First hole band in a continuum model of twisted bilayer MoTe₂ at 3.7°

Take a moiré period of 5.5 nm and a mass of 0.6 mₑ, rounded so that a wave p = (h, j), in reciprocal vectors 60° apart, costs 110|p|² = 110(h² + hj + j²) meV. Summing over g = (1, 0), (−1, 1), (0, −1), and with illustrative couplings, one valley's holes see −16 Σ cos(g·r + 75°) in layer 1 and −16 Σ cos(g·r − 75°) in layer 2. Tunnelling out of layer 2 multiplies by −13 Σ exp(iq·r), over q = (−1/3, −1/3), (2/3, −1/3), (−1/3, 2/3). Bloch vector k has p = k + G + K in layer 1 and k + G − K in layer 2, with K = (1/3, 1/3). G is any reciprocal vector. With bands E₁(k) ≤ E₂(k) ≤ …, bound the first one's width W and the gap Δ = min E₂ − max E₁, and test whether the band is topological.

Bounds not marked as approximate are rounded outwards (lower ones down, upper ones up), scaled squared distances up and margins down. Percentages and bounds on W and Δ come from the printed numbers.

The potential is at least −34 and the tunnelling at most 39 in norm, so H ≥ 110|p|² − 73. Using that on the waves beyond a cutoff, in the Schur complement, gives a lower matrix to set against Ritz's. At Γ and ±K, combine each wave with its turns by 120°, which takes (1, 0) to (−1, 1), and by 240°, weighted by 1, ωᵐ and ω²ᵐ, with ω = exp(2πi/3). H conserves this rotation index m, and the waves with |p|² ≤ 1/3 give these small matrices:

k | m | layer: diagonal entry | size of coupling | lowest level ≤ | with more waves
Γ | 0 | 1: 110/3 − 16 cos 75° ≈ 32.53; 2: 110/3 − 16 cos 75° ≈ 32.53 | 26 | 6.6 | [4.0, 4.1]
Γ | 1 | 1: 110/3 − 16 cos 195° ≈ 52.12; 2: 110/3 − 16 cos 195° ≈ 52.12 | 13 | 39.2 | [31.6, 31.7]
Γ | 2 | 1: 110/3 − 16 cos 315° ≈ 25.35; 2: 110/3 − 16 cos 315° ≈ 25.35 | 13 | 12.4 | [11.8, 11.9]
K | 0 | 1: 110/3 − 16 cos 75° ≈ 32.53; 2: 0 | 13√3 | −11.5 | [−14.9, −14.8]
K | 1 | 1: 110/3 − 16 cos 315° ≈ 25.35 | – | 25.4 | [20.4, 20.5]
K | 2 | 1: 110/3 − 16 cos 195° ≈ 52.12 | – | 52.2 | [42.5, 42.6]

Inversion with the layers swapped gives −K the levels of K, with the same m. In the whole zone |k| ≤ 1/√3, and one lower matrix serves for all levels below 22 if the omitted waves lie higher:

waves | omitted waves at least | upper − lower for E₁ and E₂ at the corners
24 | 110(√(13/3) − 1/√3)² − 73 ≈ 176 | up to about 0.32
42 | 110(√(19/3) − 1/√3)² − 73 ≈ 341 | up to about 0.0029

The symmetry k → −k, the rotations and a mirror with complex conjugation leave 1/12 of the zone, a triangle with corners Γ = (0, 0), M = (1/2, 0) and K = (1/3, 1/3). Cut it into cells, and let μ ≤ E₁ be the lower matrix's least eigenvalue. For any point c, μ − 110|k − c|² is concave in k, so its least value at the corners bounds the whole cell. With rounded entries, four triangles give E₁ ≥ −15.4:

corners | μ there | c | 110 × squared distance to c | least difference
Γ, M, (1/6, 1/6) | 4.0, −12.6, −9.0 | (0.4, 0) | 17.6, 1.1, 4.8 | −13.8
(1/6, 1/6), (1/3, 1/12), K | −9.0, −11.6, −14.9 | (0.33, 0.27) | 6.0, 3.8, 0.5 | −15.4
(1/3, 1/12), (5/12, 1/6), K | −11.6, −13.9, −14.9 | (0.33, 0.27) | 3.8, 1.1, 0.5 | −15.4
(1/3, 1/12), M, (5/12, 1/6) | −11.6, −12.6, −13.9 | (0.43, 0.13) | 1.8, 1.4, 0.2 | −14.1

From above, freeze each cell's lowest state at its centre. Its energy is convex in k, so the corners prove E₁ ≤ 7.6:

corners | frozen state's energy there
Γ, (1/4, 0), (1/12, 1/12) | 7.6, −5.6, −1.3
(1/12, 1/12), (1/4, 0), (1/6, 1/6) | −1.4, −5.7, −8.2
(1/6, 1/6), M, K | −7.9, −9.4, −13.1
(1/4, 0), M, (1/6, 1/6) | −6.4, −11.4, −6.9

E₂ is bounded from below like E₁, after adding to the lower matrix a large multiple of the projector on the centre's lowest state, which has rank one. Conversely, E₁ ≤ −14.8754 at K, E₁ ≥ 4.0026 at Γ and E₂ ≤ 11.4525 at M, so Δ ≤ 7.4499 and W ≥ 18.8780. The slack is the distance to that, as a share of it. Now bisect the worst cell repeatedly, each half keeping its parent's bound if that is better. Here the corner values and distances aren't rounded.

triangles, at most | min E₁ ≥ | max E₁ ≤ | min E₂ ≥ | W ≤ | slack | time
4 | −15.4 | 7.6 | 9.3 | 23.0 | 22% | 77 ms
16 | −14.8815 | 4.0054 | 11.2933 | 18.8869 | 0.047% | 0.4 s
64 | −14.8815 | 4.0054 | 11.4510 | 18.8869 | 0.047% | 0.9 s

So 18.8780 ≤ W ≤ 18.8869 and 7.4456 ≤ Δ ≤ 7.4499 meV. The band is isolated, with Δ/W ≥ 0.39, and has m = 0, 0 and 0 at Γ, K and −K. Up to sign, their sum is the Chern number modulo 3, so that is a multiple of 3, perhaps zero.

As the bias (half of which is added to layer 1, and half taken from the last layer) varies from its 0 meV, these are the lowest state's m and the least margin by which it lies below the next:

bias | Γ | K | −K
0 | 0, by 7.7 | 0, by 35 | 0, by 35
5 | 0, by 7.6 | 0, by 39 | 0, by 31
15 | 0, by 6.4 | 0, by 47 | 0, by 24
40 | 0, by 2.5 | 0, by 67 | 0, by 11
80 | 2, by 1.4 | 0, by 90 | 0, by 1.4

So bands 1 and 2 touch at Γ between 40 and 80.